Temple's inequality for a well between two plateaus

A particle on the line has H = −d²/dx² + V with V = tanh³x + 4 tanh²x (ħ²/2m = 1). E₀ is its lowest energy. Enclose E₀ from the mean and variance of H in simple states, with a proved bound on the next level.

Bounds are rounded outwards (lower ones down, upper ones up). Gaps and percentages come from the rounded numbers as printed.

Put t = tanh x ∈ (−1, 1), so that t′ = 1 − t² and V = t³ + 4t², which tends to 3 on the left and 5 on the right.

Let E₁ be the bottom of the rest of the spectrum. The Rosen–Morse potential V₀ = 40t²/9 + 5t/9 has levels eₙ = 40/9 − (5/3 − n)² − (25/324)/(5/3 − n)² while 5/3 − n > √10/6, and a continuum from 35/9. Since
  V − V₀ + 8/9 = t³ − 4t²/9 − 5t/9 + 8/9 = (t + 1)[(t − 13/18)² + 119/324] ≥ 0
min–max gives E₁ ≥ 551/144 − 8/9 = 47/16.

If E₁ ≥ ρ, then (H − E₀)(H − ρ) ≥ 0, so a state of mean energy η < ρ and variance σ² gives Temple's bounds η − σ²/(ρ − η) ≤ E₀ ≤ η. Take ρ = 47/16.

For ψ = φ = e^(−x/6) (sech x)^(3/2), (H − 53/36)ψ = (t³ + t²/4 − t/2)φ. Averaging over the normalized φ², (n + 3)⟨tⁿ⁺¹⟩ = n⟨tⁿ⁻¹⟩ − (1/3)⟨tⁿ⟩, so ⟨t⟩ = −1/9, ⟨t²⟩ = 7/27, ⟨t³⟩ = −5/81, ⟨t⁴⟩ = 97/729, ⟨t⁵⟩ = −91/2187 and ⟨t⁶⟩ = 557/6561. Then
  (ψ, (H − 53/36)ψ) = ⟨t³ + t²/4 − t/2⟩ = −5/81 + 7/108 + 1/18 = 19/324
  ‖(H − 53/36)ψ‖² = ⟨t⁶ + t⁵/2 − 15t⁴/16 − t³/4 + t²/4⟩ = 557/6561 − 91/4374 − 485/3888 + 5/324 + 7/108 = 2057/104976
so η = 53/36 + 19/324 = 124/81 and σ² = 2057/104976 − (19/324)² = 106/6561. Thus E₀ ≥ 124/81 − (106/6561)/(47/16 − 124/81) > 1.5193.

So 1.5193 ≤ E₀ ≤ 1.5309, a gap of 0.79% of the binding energy (1.47 below the continuum at 3). Numerically (uncertified) E₀ ≈ 1.52833. On the same scale the lower bound misses it by 0.61%, and the upper by 0.17%. Weinstein's η − σ, which is first order in σ, gives only E₀ ≥ 1.4037 for this state.